An image state above a polarizable sheet in a pressing field

A sheet with screening length r₀ = 200 gives v = 0.25/z − 0.25∫₀^∞ e^(−t) dt/(z + 100t). In atomic units H = −½ d²/dz² + V on the continuum z > 0, with a hard wall at 0 and V = −v + 0.0001z. Enclose E, the second level.

Bounds are rounded outwards (lower ones down, upper ones up), and coefficients so as to raise the parabola. Gaps and percentages come from the printed numbers.

Near 0, v ≈ 0.25/z − 0.0025 ln(56.15/z), and far out v ≈ 25/z² − 5000/z³. Since V ≥ −0.25/z, the Coulomb level with one node, n = 2, gives E ≥ −0.25²/(2·2²) = −1/128. V is concave in z², so it lies below the parabola −0.004806 + 0.000003276z² that touches at z = 37. Its frequency is ω = √0.000006552, so E ≤ −0.004806 + 3.5ω ≤ 0.004153.

Some values, each from the unrounded v:
z | z·v | V | parabola
0.7 | 0.242 | −0.346 | −0.00480
2 | 0.233 | −0.116 | −0.00479
6 | 0.213 | −0.0350 | −0.00469
10 | 0.200 | −0.0190 | −0.00448
20 | 0.175 | −0.00677 | −0.00350
30 | 0.158 | −0.00228 | −0.00186
60 | 0.126 | 0.00390 | 0.00699
100 | 0.101 | 0.00899 | 0.0280

Temple's E ≥ ⟨H⟩ − variance/(ρ − ⟨H⟩) needs a floor ρ under all but two levels. Counting nodes in a staircase below V gives ρ = 0.00371.

Lehmann's and Ritz's bounds from z (1 + (α − 0.25)z)exp(−αz), with a geometric sequence of α chosen afresh in each row. The moments (uncertified) are Ritz's, and the variance is that of the mixture with the highest Temple bound. Gaps are relative to the last ⟨v⟩.
functions | first α | ratio | ⟨z⟩ | ⟨v⟩ | variance | lower | upper | gap/⟨v⟩ | seconds, given the α
2 | 0.12 | 1.2 | 24.2 | 0.0120 | 3.0e-7 | −0.001775 | −0.001719 | 0.0045 | 0.01
3 | 0.15 | 1.2 | 23.2 | 0.0125 | 2.3e-8 | −0.0017455 | −0.0017420 | 2.8e-4 | 0.01
4 | 0.1 | 1.3 | 23.3 | 0.0125 | 3.1e-8 | −0.0017468 | −0.0017424 | 3.5e-4 | 0.02
6 | 0.1 | 1.3 | 23.3 | 0.0125 | 6.7e-9 | −0.00174337 | −0.00174274 | 5.0e-5 | 0.02
9 | 0.08 | 1.3 | 23.3 | 0.0125 | 2.7e-10 | −0.001742941 | −0.001742892 | 3.9e-6 | 0.04
13 | 0.08 | 1.3 | 23.3 | 0.0125 | 2.1e-11 | −0.0017428960 | −0.0017428924 | 2.9e-7 | 0.05

So −0.0017428960 ≤ E ≤ −0.0017428924. Half of the variance comes from z < 17 with two functions, and from z < 49 with 13. Relative to ⟨v⟩, the earlier lower bound falls short of the best upper one by 49% (Coulomb).

Some low levels:
level | parabola | lower | upper
1 | −0.00775 | −0.024158 | −0.024157
2 | 0.004153 | −0.001743 | −0.001742
3 | 0.008103 | 0.003869 | 0.003870
4 | 0.010968 | 0.007263 | 0.007264